Is there a complete gap above band 1 of a rectangular lattice with plane group pm?

An atom in the infinite continuum has H = −∇² + V with

V = 0.8 cos y − 0.4 cos x + 0.5 cos x sin y.

The coordinates are the phases bᵢ·r of the cell's reciprocal basis, so ∇² = ∂x² + 0.75∂y², with energies in units of ħ²b₁²/2m. Reciprocal vectors G = (h, j) have integer entries, and |G|² = h² + 0.75j². Bound Δ = min E₂(k) − max E₁(k), over the whole Brillouin zone of the primitive cell.

Bounds are rounded outwards (lower ones down, upper ones up), and squared distances are rounded up. Percentages and bounds on Δ come from the printed numbers, unless marked “before rounding” or “by slope”.

Term by term V ≥ −(0.8×1 + 0.4×1 + 0.5×1) = −1.7, and subdividing the cell proves V ≥ v = −1.35. Treated as separate oscillators (uncertified), the wells give Δ ≈ 1.2.

well at (in units of π) | per primitive cell | V | curvatures κ | quanta √(2κ) | lowest level
(0, 1.18) | 1 | −1.34 | 0.665, 0.708 | 1.15, 1.19 | −0.17

Symmetry and time reversal leave 1/4 of the zone, a quadrilateral with corners Γ = (0, 0), Y = (0, 1/2), X = (1/2, 0) and S = (1/2, 1/2), where |k|² ≤ 7/16. Plane waves up to a cutoff give upper bounds. On the rest H(k) ≥ d(G) = (|G| − |k|max)² − 1.35. If every d exceeds 0.6, subtracting Σ V|G⟩⟨G|V/(d − 0.6) over them (Schur) gives a lower matrix, whose levels below 0.6 are lower bounds at every k. Where a coarse search puts the edges, the two matrices give:

G² up to | waves | least d | E₁ at S | E₂ at X
3 | 11 | (√4 − 0.661)² − 1.35 ≈ 0.4 | ≤ −0.265, no lower bound | ≤ 0.107, no lower bound
6.75 | 23 | (√7 − 0.661)² − 1.35 ≈ 2.6 | [−0.3074, −0.3022] | [0.0867, 0.0889]
13 | 51 | (√15.75 − 0.661)² − 1.35 ≈ 9.6 | [−0.304561, −0.304558] | [0.088005, 0.088007]

With 51 waves, the symmetry points and corners show that Δ ≤ 0.089 + 0.305 = 0.394:

k | levels for V = 0 | E₁ | E₂
Γ | 0, 3/4 (×2) | [−0.421, −0.420] | [0.456, 0.457]
Y | 3/16 (×2) | [−0.402, −0.401] | [0.306, 0.307]
X | 1/4 (×2) | [−0.323, −0.322] | [0.088, 0.089]
S | 7/16 (×4) | [−0.305, −0.304] | [0.107, 0.108]

In between, use that H(k) − |k|² is affine in k. Cut the domain into six cells and freeze the lowest state of each centre. Its energy is at least E₁ and convex in k, so the corners prove E₁ ≤ −0.239:

corners | top Ritz value there
Γ, Y, (1/4, 1/4) | −0.377, −0.346, −0.359
Γ, X, (1/4, 1/4) | −0.386, −0.239, −0.353
(1/4, 1/4), Y, (1/4, 1/2) | −0.343, −0.384, −0.350
(1/4, 1/4), (1/4, 1/2), S | −0.339, −0.347, −0.251
(1/4, 1/4), X, (1/2, 1/4) | −0.325, −0.290, −0.293
(1/4, 1/4), (1/2, 1/4), S | −0.324, −0.293, −0.264

For E₂, cut the domain afresh, and in each cell add to the lower matrix a large multiple of the projector on the centre's lowest state. That has rank one, so the least eigenvalue μ is still at most E₂. For any point c, μ − |k − c|² is concave in k, so its least value at the corners bounds the whole cell. With rounded entries this gives E₂ ≥ 0.033:

corners | μ there | c | squared distance to c | least difference
Γ, Y, (1/4, 1/4) | 0.429, 0.262, 0.242 | (0.15, 0.35) | 0.115, 0.040, 0.018 | 0.222
Γ, (1/4, 0), (1/4, 1/4) | 0.453, 0.247, 0.244 | (0.25, 0.13) | 0.076, 0.013, 0.011 | 0.233
(1/4, 0), X, (1/4, 1/4) | 0.244, 0.043, 0.242 | X | 0.063, 0, 0.110 | 0.043
(1/4, 1/4), Y, (1/4, 1/2) | 0.244, 0.300, 0.240 | (0.24, 0.39) | 0.015, 0.067, 0.010 | 0.229
(1/4, 1/4), (1/4, 1/2), S | 0.240, 0.237, 0.063 | S | 0.110, 0.063, 0 | 0.063
(1/4, 1/4), X, S | 0.215, 0.073, 0.092 | (0.5, 0.22) | 0.064, 0.037, 0.059 | 0.033

Conversely, E₁ ≥ −0.3045601 at S and E₂ ≤ 0.0880065 at X, so Δ ≤ 0.3925666. The slack is the distance to that, as a share of its size. Now bisect the worst cell repeatedly, each half keeping its parent's bound if that is better. Here the corner values and distances aren't rounded. For comparison, the last column uses only that √(E + 1.35) has slope at most 1 in k, with at least as many cells.

cells | max E₁ ≤ | min E₂ ≥ | Δ ≥ | slack | time | Δ ≥, by slope
2 + 2 | −0.171 | 0.003 | 0.174 | 56% | 13 ms | −1.102
6 + 6 | −0.239 | 0.035 | 0.274 | 30% | 58 ms | −0.541
24 + 24 | −0.3000 | 0.0857 | 0.3857 | 1.7% | 0.3 s | 0.018
100 + 100 | −0.3045580 | 0.0880057 | 0.3925637 | 0.00074% | 1.3 s | 0.246

So 0.3925637 ≤ Δ ≤ 0.3925666, and the gap is complete. Before rounding, the cutoff's uncertainty in the two levels behind the upper bound makes up 95% of this interval. Discarding the cells whose bounds rule them out puts the maximum within 0.011 of S and the minimum within 0.0044 of X, up to symmetry, so the gap is indirect. The oscillator estimate is about 3.1 times the gap.

The same proof at other depths gives:

V scaled by | max E₁ | min E₂ | Δ
0.25 | [0.273, 0.274] | [0.269, 0.270] | [−0.005, −0.003]
0.5 | [0.093, 0.094] | [0.238, 0.240] | [0.144, 0.147]
0.75 | [−0.101, −0.098] | [0.173, 0.175] | [0.271, 0.276]
1 | [−0.3045601, −0.3045580] | [0.0880057, 0.0880065] | [0.3925637, 0.3925666]

The gap opens between 0.25 and 0.5 times this depth.